Saturation field of competing exchange on the breathing pyrochlore lattice, J = (1, −1)

Spins 1/2 sit on the infinite breathing pyrochlore lattice. Its 3D cell has four sites (A1 to A4), and A2(0,0,1) is A2 shifted by (0,0,1) cells. Each cell's twelve bonds form two symmetry classes:
class 1, J₁ = 1: A1–A2, A1–A3, A1–A4, A2–A3, A2–A4, A3–A4 (making tetrahedra)
class 2, J₂ = −1: A1–A2(0,0,1), A1–A3(0,−1,0), A1–A4(−1,0,0), A2–A3(0,−1,−1), A2–A4(−1,0,−1), A3–A4(−1,1,0) (making tetrahedra)
H = Σ J Sᵢ·Sⱼ − h Σ Sᶻᵢ counts each bond once, with ħ = 1. Bound h*, the least h at which the fully polarized state is a ground state.

Bounds are rounded outwards (lower ones down, upper ones up), and a tiny safety margin can shift even round values. Gaps come from the printed bounds.

Let p₁, p₂ average the singlet projector Π = 1/4 − S·S by class, and n average ν = 1/2 − Sᶻ. A cell's energy exceeds the polarized state's by −6p₁ + 6p₂ + 4hn. Since 0 ≤ Πᵢⱼ ≤ νᵢ + νⱼ, and the antiferromagnetic couplings sum to 3 at A1, h* ≤ 3.

Give a magnon, or one flipped spin, the amplitudes u = 1, −1, −1, 1 on A1, A2, A3, A4, changing sign with each step along the second or third axis. A bond's Π is then (Δu)²/2, and by class Σ(Δu)² is 4 × 2² = 16 and 0. So h* ≥ 16/(2 × 4) = 2.

A search for compact bound states of two, three or four magnons found none that beats one magnon.

Spread the coefficients of −6p₁ + 6p₂ + 4hn over a cluster to make an operator W, perhaps with added terms whose weights cancel over equivalent places. If W ≥ 0, then summing its symmetry copies shows that no state lies below the polarized one, so h* ≤ h. Here is one of 8 clusters tried with tuned weights, the best trade-off of bound and simplicity in its size range:
I, A1 with four of its six neighbours: A1, A2, A3, A4, A2(0,0,1)
The table has the best h at which a search by Newton's method certified each, to 0.001, with the number of free weights in brackets.
cluster | sites | equal weights | tuned weights | added pair terms | added three-site terms | gap relative to 2.000 | seconds
I | 5 | 2.501 | 2.001 (6) | 2.001 (12) | 2.001 (20) | 0.050% | 0.3

At h = 2.01, number the sites of I from 1 to 5 and share out these weights evenly:
Π, class 1, total −6: −1 over 1–2; −2 over 1–3, 1–4; −2 over 2–3, 2–4; −1 over 3–4
Π, class 2, total 6: 6 over 1–5
ν, total 8.04: 2.01 over 1; 2.01 over 2; 4.01 over 3, 4; 0.01 over 5
With 1 to 5 flipped spins, W's lowest levels are 0.0050, 0.23, 1.4, 4.0, 8.0. Interval Cholesky factorization proves W ≥ 0.0049 outside the polarized state, where it vanishes, so h* ≤ 2.01. The table's 2.001 comes from a separate certificate at that h, with the weights tuned to seven decimals.

The best upper bound is the table's entry for I with tuned weights, whose certificate isn't printed. So 2.000 ≤ h* ≤ 2.001. The two sides are only 0.001 apart.